Replacing the long-range repulsion in an acyclic C₁₂H₁₄ hydrocarbon by a short-range lower bound

The molecule is C₁₂H₁₄, with the SMILES C=CC=CC=CC=CC(=C)C=C. Its 12 carbons, numbered in that order, have one π orbital each, and the 11 bonds are 1–2–…–10, 11–12 and 9–11. The Hamiltonian is H = −Σ tᵢⱼhᵢⱼ + U Σ nᵢ↑nᵢ↓ + Σ Vᵢⱼ(nᵢ − 1)(nⱼ − 1), where hᵢⱼ = Σσ (c†ᵢσ cⱼσ + h.c.) hops along a bond. The hopping tᵢⱼ is 2.2 eV on 2–3, 4–5, 6–7, 8–9 and 9–11, and 2.6 eV on the other bonds, with U = 11.13 eV. The geometry is idealized as flat, with bonds of 1.4 Å and 120° angles; 1–2–3–4, 2–3–4–5, 3–4–5–6, 4–5–6–7, 5–6–7–8, 6–7–8–9, 7–8–9–11 and 8–9–11–12 are trans. The last sum has each pair of atoms once. At r Å apart, Vᵢⱼ is the Mataga–Nishimoto form U/(1 + Ur/14.4) rounded to 0.01 eV, which at the shortest distances gives 5.35 eV at 1.40 Å, 3.87 eV at 2.425 Å and 3.52 eV at 2.80 Å.

E₀ is the lowest energy of this finite Pariser–Parr–Pople model with 12 π electrons. How much of the repulsion can a short-range model keep, while staying below it as an operator?

Bounds are rounded outwards (lower ones down, upper ones up), and the uniform repulsion W is rounded down. Errors come from the printed numbers.

Up to one-body terms the repulsion is ½Σᵢⱼ Vᵢⱼnᵢnⱼ, with Vᵢᵢ = U. Some of its rows are:
atom 1: 11.13, 5.35, 3.87, 2.88, 2.34, 1.95, 1.68, 1.47, 1.31, 1.30, 1.18, 1.07
atom 2: 5.35, 11.13, 5.35, 3.87, 2.88, 2.34, 1.95, 1.68, 1.47, 1.43, 1.31, 1.18
atom 3: 3.87, 5.35, 11.13, 5.35, 3.87, 2.88, 2.34, 1.95, 1.68, 1.65, 1.47, 1.31
atom 4: 2.88, 3.87, 5.35, 11.13, 5.35, 3.87, 2.88, 2.34, 1.95, 1.87, 1.68, 1.47
atom 5: 2.34, 2.88, 3.87, 5.35, 11.13, 5.35, 3.87, 2.88, 2.34, 2.27, 1.95, 1.68
atom 6: 1.95, 2.34, 2.88, 3.87, 5.35, 11.13, 5.35, 3.87, 2.88, 2.62, 2.34, 1.95

Put xᵢ = nᵢ − 1, so that Σxᵢ = 0; all eigenvalues below are on such neutral vectors. If V − W is positive semidefinite on them, dropping ½x·(V − W)x can only lower the energy. This is Onsager's argument, and it leaves the repulsion W and a one-body potential. The simpler model's ground state, tried in the full H, also gives an upper bound. A uniform on-site W can be as large as V's least eigenvalue, 4.723 eV, whose charge pattern is (0.01, 0.005, −0.01, 0.01, 0.04, −0.11, 0.29, −0.42, 0.68, −0.30, −0.38, 0.19). With W = 4.72 eV, the dropped term's mean in H's numerical ground state is spread over V's eigenvectors as follows.

eigenvalue v | ⟨x²⟩ along it | ½(v − 4.72)⟨x²⟩
4.723 | 0.5414 | 0.001
4.983 | 0.5373 | 0.071
5.063 | 0.4852 | 0.083
5.315 | 0.4527 | 0.135
5.760 | 0.4252 | 0.221
6.351 | 0.4131 | 0.337
7.164 | 0.2584 | 0.316
8.040 | 0.1468 | 0.244
9.508 | 0.1052 | 0.252
13.190 | 0.0612 | 0.259
20.272 | 0.0225 | 0.175

A small semidefinite program then chooses, for each of three ranges, a W that is positive semidefinite on neutral vectors and makes that mean nearly least, and V − W ⪰ 0 is checked exactly after rounding. The table has each entry where some W isn't 0.

atom or pair | V | W on-site | W up to one bond | W up to two bonds
1 | 11.13 | 7.26 | 8.11 | 9.76
2 | 11.13 | 3.75 | 6.92 | 8.73
3 | 11.13 | 5.60 | 4.96 | 7.57
4 | 11.13 | 4.62 | 6.10 | 6.06
5 | 11.13 | 4.92 | 5.77 | 7.34
6 | 11.13 | 5.26 | 5.31 | 7.74
7 | 11.13 | 4.08 | 6.37 | 6.89
8 | 11.13 | 5.94 | 5.82 | 6.77
9 | 11.13 | 3.05 | 6.01 | 6.52
10 | 11.13 | 6.30 | 6.76 | 6.89
11 | 11.13 | 5.25 | 6.61 | 7.36
12 | 11.13 | 5.60 | 7.69 | 7.54
1–2 | 5.35 | 0 | 1.92 | 3.56
2–3 | 5.35 | 0 | 0.47 | 2.47
3–4 | 5.35 | 0 | 0.23 | 1.10
4–5 | 5.35 | 0 | 0.92 | 1.22
5–6 | 5.35 | 0 | 0.20 | 1.99
6–7 | 5.35 | 0 | 0.74 | 1.91
7–8 | 5.35 | 0 | 0.82 | 1.18
8–9 | 5.35 | 0 | 0.81 | 1.21
9–10 | 5.35 | 0 | 0.73 | 1.03
9–11 | 5.35 | 0 | 0.89 | 1.37
11–12 | 5.35 | 0 | 1.62 | 1.75
1–3 | 3.87 | 0 | 0 | 1.60
2–4 | 3.87 | 0 | 0 | 0.35
3–5 | 3.87 | 0 | 0 | 0.41
4–6 | 3.87 | 0 | 0 | 0.34
5–7 | 3.87 | 0 | 0 | 0.69
6–8 | 3.87 | 0 | 0 | 0.66
7–9 | 3.87 | 0 | 0 | 0.11
8–10 | 3.87 | 0 | 0 | −0.06
8–11 | 3.87 | 0 | 0 | 0.52
9–12 | 3.87 | 0 | 0 | 0.28
10–11 | 3.87 | 0 | 0 | 0.07

Each interacting model's energy is certified by Barta's inequality in Lieb's cone of spin-reflection-positive states, in about 9.4 s. The best determinant found, which breaks spin symmetry with |n↑ − n↓| up to 0.66, gives −18.632 eV, which is 3.061 eV above the last row's upper bound. Errors are measured from that bound, as shares of this correlation energy.

W | largest eigenvalue of V − W | dropped term's mean in H's state | Σ⟨nᵢ↑nᵢ↓⟩ in the simpler model | E₀ ≥ | E₀ ≤ | lower bound's error
none (Hartree) | 20.27 | 10.232 | 3.00 | −35.820 | −17.559 | 462%
uniform on-site | 15.55 | 2.094 | 2.00 | −24.051 | −21.364 | 77%
on-site | 15.27 | 1.484 | 1.91 | −23.370 | −21.446 | 55%
up to one bond | 12.30 | 0.786 | 1.83 | −22.551 | −21.603 | 28%
up to two bonds | 9.35 | 0.317 | 1.77 | −22.026 | −21.675 | 11%
all of V | 0.00 | 0.000 | 1.72 | −21.694 | −21.693 | –

Cutting V off in the fluctuations x, while keeping the one-body potential, isn't safe. Taking U alone or U and the bonds' Vᵢⱼ as W leaves least eigenvalues of −6.41 and −7.59 eV in V − W, and gives energies of about −14.854 and −21.900 eV, the first of which is above E₀.